Which excitation classes a density-matrix bound needs: CSO with C–S–O at 135°, (6e, 5o)

The model geometry is linear, with these bond lengths in Å: C–S 1.54; S–O 1.48. From there the angle C–S–O is set to 135°. H is the Coulomb Hamiltonian of 6 electrons in the 5 natural orbitals of a ¹A′ CASSCF/def2-SVP solution, with 12 inner orbitals (10 a′, 2 a″) kept full. This finite model is defined by its integrals in double precision, and its lower bounds say nothing about the continuum.

Orbitals (Cs labels; main atomic weights):
1 (a′): on C; C 2s 53%, C 2p 30%
2 (a′): mixed; S 3p 39%, C 2s 20%, C 2p 14%
3 (a″): mixed π; C 2p 43%, S 3p 41%
4 (a″): π*(C–S); C 2p 56%, S 3p 35%
5 (a′): in-plane π*(C–S); C 2p 74%, S 3p 14%

The determinant Φ with occupations |22200⟩ lies at −509.7907 hartree. E is H's lowest singlet eigenvalue, in millihartree (mEh) from there, and −E will be called the correlation energy. If operators are sorted by whether each index is filled or empty in Φ, which classes tighten the lower bound?

Energy bounds are rounded outwards (lower ones down, upper ones up). The gaps and percentages that follow come from the printed numbers.

⟨H⟩ is linear in the one- and two-electron density matrices (the moments), so its minimum under conditions that every state obeys is a lower bound, here certified in interval arithmetic. The minimizing moments are called the optimum. With annihilators a, occupations n = a†a and their total N, ⟨B†B⟩ ≥ 0 for any linear combination B of monomials aa (D), a†a† (Q) or a†a (G). For aaa (T1) or a†aa (T2), the three-electron terms cancel in ⟨B†B + BB†⟩ ≥ 0. The moments are spin-invariant, and obey the sum rules ⟨X(N − 6)⟩ = ⟨XS_z⟩ = 0 for X = 1 or a†a.

Full CI (28 ¹A′ functions) gives a state Ψ with the leading weights |22200⟩ 0.914, |21111⟩ 0.024, |22020⟩ 0.023, |20202⟩ 0.018, |02202⟩ 0.0069, |12111⟩ 0.0032 and occupations 1.976, 1.927, 1.921, 0.089, 0.087. Ψ proves E ≤ −73.366 and is numerically exact, so a lower bound's gap to that is its own slack. DQG gives E ≥ −78.56 in 0.04 s, a gap of 5.194 mEh, or 7.1% of the correlation energy.

Write o for an annihilator on the filled orbitals 1, 2 and 3, and v for one on the empty 4 and 5. The column Φ has ⟨B†B⟩, or ⟨B†B + BB†⟩, in Φ for a monomial B on distinct spin orbitals. Moments are uncertified. Barring one class of monomials from the B of DQG gives:
class | monomials | Φ | E ≥ without it | factor on the gap
oo (D) | C(6,2) = 15 | 1 | −79.68 | ×1.22
ov (D) | 6×4 = 24 | 0 | −78.77 | ×1.04
vv (D) | C(4,2) = 6 | 0 | −79.68 | ×1.22
o†o† (Q) | C(6,2) = 15 | 0 | −95.9 | ×4.34
o†v† (Q) | 6×4 = 24 | 0 | −83.94 | ×2.04
v†v† (Q) | C(4,2) = 6 | 1 | −94.0 | ×3.97
o†o (G) | 6×6 = 36 | 0 | −94.4 | ×4.05
o†v (G) | 6×4 = 24 | 0 | −229.3 | ×30.0
v†o (G) | 4×6 = 24 | 1 | −224.8 | ×29.2
v†v (G) | 4×4 = 16 | 0 | −82.64 | ×1.79

Without oo, the optimum violates D, for example on orbitals 2 [mixed], 4 [π*(C–S)] and 5 [in-plane π*(C–S)]. Take B₁ = a₂↓a₂↑, B₂ = a₅↓a₅↑ and B₃ = a₄↓a₄↑.
rounded mean of | Ψ | optimum
B₁†B₁ = n₂↑n₂↓ | 0.9496 | 0.9485
B₂†B₂ = n₅↑n₅↓ | 0.0293 | 0.0343
B₃†B₃ = n₄↑n₄↓ | 0.0297 | 0.0341
B₁†B₂ = a†₂↑a†₂↓a₅↓a₅↑ | −0.1339 | −0.1596
B₁†B₃ = a†₂↑a†₂↓a₄↓a₄↑ | −0.0449 | −0.0597
B₂†B₃ = a†₅↑a†₅↓a₄↓a₄↑ | 0.0127 | −0.0097
For B = B₁ + 5B₂ + 3B₃, the last column gives ⟨B†B⟩ = 0.9485 + 25×0.0343 + 9×0.0341 − 10×0.1596 − 6×0.0597 − 30×0.0097 = −0.1323, against 0.7220 in Ψ.

Without o†o†, the optimum violates Q, for example on orbitals 3 [mixed π] and 4 [π*(C–S)]. Take B₁ = a†₄↑a†₄↓ and B₂ = a†₃↑a†₃↓.
rounded mean of | Ψ | optimum
B₁†B₁ = (1−n₄↑)(1−n₄↓) = 1 − n₄↑ − n₄↓ + n₄↑n₄↓ | 0.940 | 0.921
B₂†B₂ = (1−n₃↑)(1−n₃↓) = 1 − n₃↑ − n₃↓ + n₃↑n₃↓ | 0.025 | 0.011
B₁†B₂ = a₄↓a₄↑a†₃↑a†₃↓ = a†₃↑a†₃↓a₄↓a₄↑ | −0.149 | −0.182
In the last column the cross term's size exceeds the Cauchy–Schwarz limit √(0.921×0.011) = 0.101. For B = B₁ + 4B₂, ⟨B†B⟩ = 0.921 + 16×0.011 − 8×0.182 = −0.359, against 0.148 in Ψ.

Without o†v, the optimum violates G, for example on orbitals 2 [mixed], 3 [mixed π], 4 [π*(C–S)] and 5 [in-plane π*(C–S)]. Take B₁ = a†₄↓a₃↓, B₂ = a†₅↑a₂↑ and B₃ = a†₃↑a₄↑.
rounded mean of | Ψ | optimum
B₁†B₁ = n₃↓(1−n₄↓) = n₃↓ − n₃↓n₄↓ | 0.954 | 0.852
B₂†B₂ = n₂↑(1−n₅↑) = n₂↑ − n₂↑n₅↑ | 0.953 | 0.831
B₃†B₃ = (1−n₃↑)n₄↑ = n₄↑ − n₃↑n₄↑ | 0.038 | 0.146
B₁†B₂ = a†₃↓a₄↓a†₅↑a₂↑ = −a†₃↓a†₅↑a₄↓a₂↑ | −0.017 | −0.006
B₁†B₃ = a†₃↓a₄↓a†₃↑a₄↑ = a†₃↑a†₃↓a₄↓a₄↑ | −0.149 | −0.349
B₂†B₃ = a†₂↑a₅↑a†₃↑a₄↑ = −a†₂↑a†₃↑a₅↑a₄↑ | 0.055 | 0.331
For B = B₁ − B₂ + 2B₃, the last column gives ⟨B†B⟩ = 0.852 + 0.831 + 4×0.146 + 2×0.006 − 4×0.349 − 4×0.331 = −0.441, against 1.277 in Ψ.

Now add one three-index class to DQG. An eigenvalue is the least value of a condition's mean square over B with coefficients of norm 1, here at the DQG optimum (– if above −10⁻⁵).
class | monomials | Φ | eigenvalue | E ≥ | gap closed
ooo (T1) | C(6,3) = 20 | 1 | – | −78.56 | 0%
oov (T1) | C(6,2)×4 = 60 | 0 | −0.0066 | −78.10 | 8.9%
ovv (T1) | 6×C(4,2) = 36 | 0 | −0.0011 | −78.54 | 0.4%
vvv (T1) | C(4,3) = 4 | 1 | – | −78.56 | 0%
o†oo (T2) | 6×C(6,2) = 90 | 0 | −0.0030 | −78.46 | 1.9%
o†ov (T2) | 6×6×4 = 144 | 0 | −0.0084 | −77.43 | 22%
o†vv (T2) | 6×C(4,2) = 36 | 1 | – | −78.56 | 0%
v†oo (T2) | 4×C(6,2) = 60 | 1 | – | −78.56 | 0%
v†ov (T2) | 4×6×4 = 96 | 0 | −0.0073 | −77.69 | 17%
v†vv (T2) | 4×C(4,2) = 24 | 0 | – | −78.56 | 0%

Within o†ov, the DQG optimum violates T2, for example on orbitals 1 [on C] and 4 [π*(C–S)]. Take B₁ = n₁↑a₄↑, B₂ = n₁↓a₄↑ and B₃ = a†₁↓a₄↓a₁↑ (braces are anticommutators).
rounded mean of | Ψ | DQG
{B₁†, B₁} = n₁↑n₄↑ + n₁↑(1−n₄↑) = n₁↑ | 0.9878 | 0.9834
{B₂†, B₂} = n₁↓n₄↑ + n₁↓(1−n₄↑) | 0.9878 | 0.9834
{B₃†, B₃} = n₁↑(1−n₁↓)n₄↓ + (1−n₁↑)n₁↓(1−n₄↓) | 0.0028 | −0.0007
{B₁†, B₂} = n₁↑n₁↓n₄↑ + n₁↑n₁↓(1−n₄↑) = n₁↑n₁↓ | 0.9850 | 0.9816
{B₁†, B₃} = −a†₁↓a₄↓a₁↑a†₁↑a†₄↑a₁↑ = a†₁↓a†₄↑a₄↓a₁↑ | 0.0001 | 0.0025
{B₂†, B₃} = −a†₁↓a†₄↑a₁↓a†₁↓a₄↓a₁↑ = −a†₁↓a†₄↑a₄↓a₁↑ | −0.0001 | −0.0025
The last column's −0.0007 for B₃ is already impossible, and the cross terms make it worse. For B = B₁ − B₂ − 2B₃, ⟨B†B + BB†⟩ = 0.9834 + 0.9834 − 4×0.0007 − 2×0.9816 − 4×0.0025 − 4×0.0025 = −0.0192, against 0.0160 in Ψ. Alone, this 3×3 block gives E ≥ −78.51, closing 1.0% of the gap.

Two classes in the same B also bring their cross terms. The best six of the 21 pairs within T1 or T2:
pair | their separate shares | E ≥ | gap closed
o†oo with o†ov | 1.9% and 22% | −76.46 | 40%
o†ov with v†ov | 22% and 17% | −76.48 | 40%
o†ov with v†oo | 22% and 0% | −76.88 | 32%
o†oo with v†ov | 1.9% and 17% | −77.12 | 28%
o†ov with v†vv | 22% and 0% | −77.35 | 23%
o†ov with o†vv | 22% and 0% | −77.37 | 23%

Across o†oo and o†ov, the DQG optimum violates T2, for example on orbitals 2 [mixed], 3 [mixed π], 4 [π*(C–S)] and 5 [in-plane π*(C–S)]. Take B₁ = a†₂↓a₄↑a₂↑, B₂ = a†₂↓a₃↑a₂↑ and B₃ = a†₃↓a₅↑a₂↑.
rounded mean of | Ψ | DQG
{B₁†, B₁} = n₂↑(1−n₂↓)n₄↑ + (1−n₂↑)n₂↓(1−n₄↑) = n₂↓ − n₂↑n₂↓ + n₂↑n₄↑ − n₂↓n₄↑ | 0.0176 | 0.0187
{B₂†, B₂} = n₂↑(1−n₂↓)n₃↑ + (1−n₂↑)n₂↓(1−n₃↑) | 0.0082 | 0.0038
{B₃†, B₃} = n₂↑(1−n₃↓)n₅↑ + (1−n₂↑)n₃↓(1−n₅↑) | 0.0044 | 0.0005
{B₁†, B₂} = [n₂↑(1−n₂↓) − (1−n₂↑)n₂↓]a†₄↑a₃↑ = (n₂↑ − n₂↓)a†₄↑a₃↑ | −0.0003 | 0.0013
{B₁†, B₃} = −[n₂↑ + (1−n₂↑)]a†₃↓a†₄↑a₅↑a₂↓ = −a†₃↓a†₄↑a₅↑a₂↓ | −0.0048 | −0.0037
{B₂†, B₃} = [n₂↑ + (1−n₂↑)]a†₃↑a†₃↓a₅↑a₂↓ = a†₃↑a†₃↓a₅↑a₂↓ | 0.0003 | 0.0015
For B = B₁ − B₂ + 3B₃, the last column gives ⟨B†B + BB†⟩ = 0.0187 + 0.0038 + 9×0.0005 − 2×0.0013 − 6×0.0037 − 6×0.0015 = −0.0068, against 0.0354 in Ψ. Alone, this 3×3 block gains next to nothing.

Across o†ov and v†ov, the DQG optimum violates T2, for example on orbitals 1 [on C], 2 [mixed] and 5 [in-plane π*(C–S)]. Take B₁ = a†₂↓a₅↑a₁↑, B₂ = a†₁↓a₅↑a₂↑ and B₃ = a†₅↓a₅↑a₂↑.
rounded mean of | Ψ | DQG
{B₁†, B₁} = n₁↑(1−n₂↓)n₅↑ + (1−n₁↑)n₂↓(1−n₅↑) = n₂↓ − n₁↑n₂↓ + n₁↑n₅↑ − n₂↓n₅↑ | 0.0229 | 0.0283
{B₂†, B₂} = (1−n₁↓)n₂↑n₅↑ + n₁↓(1−n₂↑)(1−n₅↑) | 0.0103 | 0.0094
{B₃†, B₃} = n₂↑n₅↑(1−n₅↓) + (1−n₂↑)(1−n₅↑)n₅↓ | 0.0037 | 0.0059
{B₁†, B₂} = −[n₅↑ + (1−n₅↑)]a†₁↑a†₁↓a₂↓a₂↑ = −a†₁↑a†₁↓a₂↓a₂↑ | −0.0132 | −0.0156
{B₁†, B₃} = −[n₅↑ + (1−n₅↑)]a†₁↑a†₅↓a₂↓a₂↑ = −a†₁↑a†₅↓a₂↓a₂↑ | −0.0017 | −0.0026
{B₂†, B₃} = −[n₂↑n₅↑ − (1−n₂↑)(1−n₅↑)]a†₅↓a₁↓ = (1 − n₂↑ − n₅↑)a†₅↓a₁↓ | −0.0001 | −0.0028
For B = B₁ + 2B₂ + B₃, the last column gives ⟨B†B + BB†⟩ = 0.0283 + 4×0.0094 + 0.0059 − 4×0.0156 − 2×0.0026 − 4×0.0028 = −0.0070, against 0.0112 in Ψ. Alone, this 3×3 block gains next to nothing.

From the best pair, classes are added according to the eigenvalue that they expose at the last optimum.
added | eigenvalue | spin-adapted operators | E ≥ | gap over −E | DQG gap closed | seconds
o†oo, o†ov | −0.0099 | 90 | −76.46 | 4.2% | 40% | 0.07
v†vv | −0.0029 | 100 | −76.40 | 4.1% | 42% | 0.08
v†oo | −0.0037 | 124 | −75.38 | 2.7% | 61% | 0.1
v†ov | −0.0022 | 160 | −74.405 | 1.4% | 80% | 0.1
o†vv | −0.00077 | 175 | −73.969 | 0.82% | 88% | 0.2
ooo, oov, ovv, vvv | not calculated | 225 | −73.969 | 0.82% | 88% | 0.2

With 40% of the operators, o†oo and o†ov bring 46% of what all of T1 and T2 bring.